Is there a gap in a qubit chain with the move 011 ↔ 110?

Each site of an infinite chain has the states |0⟩, |1⟩, and H = Σhᵢ, where hᵢ acts on 3 consecutive sites as 2P₁ + P₂, with orthogonal projectors on
P₁: |011⟩ − 3|110⟩
P₂: |010⟩
Bound Δ, the infimum of the positive spectrum over all finite defects and domain walls between zero-energy states.

All bounds are rounded outwards (lower ones down, upper ones up). The percentage width comes from the printed bounds.

The moves conserve the count N(1). Up to period 3, the repeating patterns on which no term acts are 0 and 1.

Upper bounds. H maps a finite defect in such patterns only to other shapes and positions of it, and any positive level among these is at least Δ (z is the Bloch phase per step, tried at ±1). A search of hundreds of defects for low levels gave these examples:
- …000 1 000… cannot move. On it H = 1.
- …111 0 111… only hops, in steps of 2. On it 5H = 10 − 3z − 3z⁻¹. At z = 1 this is 4/5.
- …000 10 111… reaches more than 1000 shapes. Keeping 3, 10, 40, 200, 1000 of them, always adding the narrowest neighbour (widths up to 5, 8, 11, 14, 18), and minimizing ⟨H²⟩/⟨H⟩, which ignores zero modes, gives Δ ≤ 0.975, 0.808, 0.769, 0.7566, 0.7519.

On 4 sites, h₁+h₂ splits the strings on which it acts into connected classes:
0010 (and 3 more with this spectrum): 1
0011 0110 1100: [[1,−3,0], [−3,10,−3], [0,−3,9]]/5, eigenvalues 0, 7/5, 13/5
0111 1101 (and 1 more with this spectrum): [[1,−3], [−3,9]]/5, eigenvalues 0, 2

On 5 sites, h₁+h₂+h₃ has these classes:
00010 (and 7 more with this spectrum): 1
00011 00110 01100 11000: [[1,−3,0,0], [−3,10,−3,0], [0,−3,10,−3], [0,0,−3,9]]/5, characteristic polynomial x(x − 2)(25x² − 100x + 82), eigenvalues 0, (10 − 3√2)/5, 2, (10 + 3√2)/5
00111 01101 11001 (and 2 more with this spectrum): [[1,−3,0], [−3,10,−3], [0,−3,9]]/5, eigenvalues 0, 7/5, 13/5
01010: 2
01011 01110 11010: [[6,−3,0], [−3,10,−3], [0,−3,14]]/5, characteristic polynomial (x − 2)(25x² − 100x + 66), eigenvalues (10 − √34)/5, 2, (10 + √34)/5
10111 11101: [[1,−3], [−3,9]]/5, eigenvalues 0, 2

A short certificate, checked exactly, is M = (1/2){h₁,h₂} + (1/2){h₂,h₃} + {h₁,h₃} + ΣᵢΣ_P aᵢ(P) g(P) Pᵢ ≥ 0, where h = Σg(P) P:
projector | g | a₁, a₂, a₃ | g − Σa
P₁ | 2 | 3/5, 3/10, 3/5 | 1/2
P₂ | 1 | 1/2, 0, 0 | 1/2
The anticommutators have total weight 1 at each distance up to 2, as in H², and farther terms commute and have products ≥ 0. So the translates of M add up to at most H² − (1/2)H, and Δ ≥ 1/2. On each class of connected states on which a term acts, M is
00010 (and 5 more with this spectrum): 0
00011 00110 01100 11000: [[6,−21,9,0], [−21,75,−39,9], [9,−39,51,−45], [0,9,−45,54]]/50, eigenvalues 0 (×2), 6/5, 63/25
00111 01101 11001 (and 1 more with this spectrum): [[3,−12,9], [−12,51,−45], [9,−45,54]]/50, characteristic polynomial x(2500x² − 5400x + 819), eigenvalues 0, (54 − 3√233)/50, (54 + 3√233)/50
01000 (and 1 more with this spectrum): 1/2
01010: 5/2
01011 01110 11010: [[51,−54,18], [−54,96,−102], [18,−102,234]]/50, characteristic polynomial 1250x³ − 9525x² + 12825x − 999, eigenvalues 0.0829, 1.63, 5.91
01111 11011 11110: [[3,−12,9], [−12,48,−36], [9,−36,27]]/25, eigenvalues 0 (×2), 78/25
10111 11101: [[3,−9], [−9,27]]/50, eigenvalues 0, 3/5

Lower bounds. Let εₘ be the least nonzero level of m consecutive terms with open ends. Terms more than 2 apart commute, so their products are ≥ 0, and ‖h‖ ≤ 2. Squaring the block and adding its translates, as Knabe did, then gives Δ ≥ (mεₘ − 2² × 2)/(m − 2), which no length below makes positive. More flexibly, a semidefinite program makes Σᵢⱼhᵢhⱼ/(m − |i − j|) − γΣhᵢ/m + Y⊗1 − 1⊗Y ≥ 0 on the block, where Y acts on the excited states of m − 1 terms, within each class of strings that they connect. Over all translates Y cancels and only distant products are missing, so H² ≥ γH and Δ ≥ γ.
m | largest matrix | εₘ ≥ | in the class of | unknowns in Y | γ | seconds
3 | 4 | 0.8338 | 01011 | 9 | 0.7499 | 0.04
4 | 6 | 0.8338 | 010111 | 31 | 0.7499 | 0.08
5 | 10 | 0.7850 | 0101111 | 95 | 0.7499 | 0.3
6 | 15 | 0.7850 | 01011111 | 277 | 0.7499 | 0.4
7 | 21 | 0.7664 | 010111111 | 790 | 0.7499 | 0.8
8 | 35 | 0.7664 | 0101111111 | 2236 | 0.7499 | 4
9 | 56 | 0.7582 | 01011111111 | – | not run | 0.2

What mattered at m = 7. Each version of that inequality is limited by a worst block state (uncertified), whose products at distance 0, 1, … add up to about the best γ, in units of its energy. With Y = 0 it has 43, ≈0, 31, ≈0, 20, ≈0, 6% of its energy on successive terms, whereas Y forces equal shares.
version | % of its energy in the leading parts of h | products by distance | γ
Y = 0 | P₁: 53, P₂: 47 | 1.526, ≈0, −1.012, ≈0, ≈0, ≈0, ≈0 | 0.513
no products beyond distance 2 | P₂: 58, P₁: 42 | 1.417, ≈0, −0.667 | 0.7499
full | P₂: 58, P₁: 42 | 1.417, ≈0, −0.667, ≈0, ≈0, ≈0, ≈0 | 0.7499

So 0.7499 ≤ Δ ≤ 0.7519, a width of 0.27% of the upper bound.